Bazley's bounds for two anyons with statistics parameter 2/3 in a trap, with van der Waals repulsion

Two anyons in a plane gain the phase exp(iπα), α = 2/3, on exchange, and their wavefunction vanishes at contact. They have H = ½(p₁² + p₂² + r₁² + r₂²) + V in oscillator units, with V = 100/r⁶ at distance r. E is the lowest level with relative angular momentum α and an unexcited centre of mass.

Bounds are rounded outwards (lower ones down, upper ones up). Gaps come from the printed numbers.

Write the state as f(r) times the free r^(2/3) exp(−r²/4). On f, H = 8/3 + K + V, and means ⟨…⟩ have the weight r^(7/3) exp(−r²/2). Here Krᵏ = k rᵏ − k(k + 4/3) rᵏ⁻², so Kr² = −20/3 + 2r². ⟨Krᵏ⟩ = 0 gives ⟨r²⟩ = 10/3, ⟨r⁴⟩ = 160/9, ⟨r⁶⟩ = 3520/27, ⟨r⁸⟩ = 98560/81 and ⟨r¹⁰⟩ = 3351040/243.

K has eigenfunctions f₀ = 1 and f₁ = 1 − (3/10)r², at 0 and 2, and ⟨f₁²⟩ = ⟨1 − (3/5)r² + (9/100)r⁴⟩ = 1 − 2 + 8/5 = 3/5. If P projects on the first n, Schwarz's inequality gives Bazley's V ≥ P(PV⁻¹P)⁻¹P. K plus this smaller operator is an n × n matrix with all other levels untouched, so its levels are lower bounds. V⁻¹ = r⁶/100 needs
⟨f₀|r⁶|f₀⟩ = ⟨r⁶⟩ = 3520/27
⟨f₀|r⁶|f₁⟩ = ⟨r⁶ − (3/10)r⁸⟩ = 3520/27 − 9856/27 = −704/3
⟨f₁|r⁶|f₁⟩ = ⟨r⁶ − (3/5)r⁸ + (9/100)r¹⁰⟩ = 3520/27 − 19712/27 + 167552/135 = 28864/45.
Normalized, V⁻¹ ≈ [[1.304, −3.030], [−3.030, 10.69]], which is inverted before rounding.
n = 1 gives the level 100/(3520/27) ≈ 0.767 < 2, so E − 8/3 ≥ 0.767.
For n = 2, inverting and adding K gives [[2.2463, 0.6366], [0.6366, 2.2739]], with lowest eigenvalue 2.2601 − √(0.0138² + 0.6366²) ≈ 1.623 < 4, so E − 8/3 ≥ 1.623.

Against the weight's r^(7/3), ⟨r⁻⁶⟩ diverges, so first-order theory gives no upper bound. Here are the bounds on E − 8/3, with gaps relative to V's shift of this level, about 1.76.
n | lower | below the final upper bound
1 | 0.767 | 56%
2 | 1.623 | 7.8%
4 | 1.667 | 5.3%
8 | 1.731 | 1.6%
16 | 1.7578 | 0.092%
32 | 1.75927 | 0.0080%
Inner projections and Rayleigh–Ritz on 24 powers of r, odd ones included and the trial ones starting at r² (0.25 s), give 1.7594018 ≤ E − 8/3 ≤ 1.7594109. Altogether 4.4260684 ≤ E ≤ 4.4260776.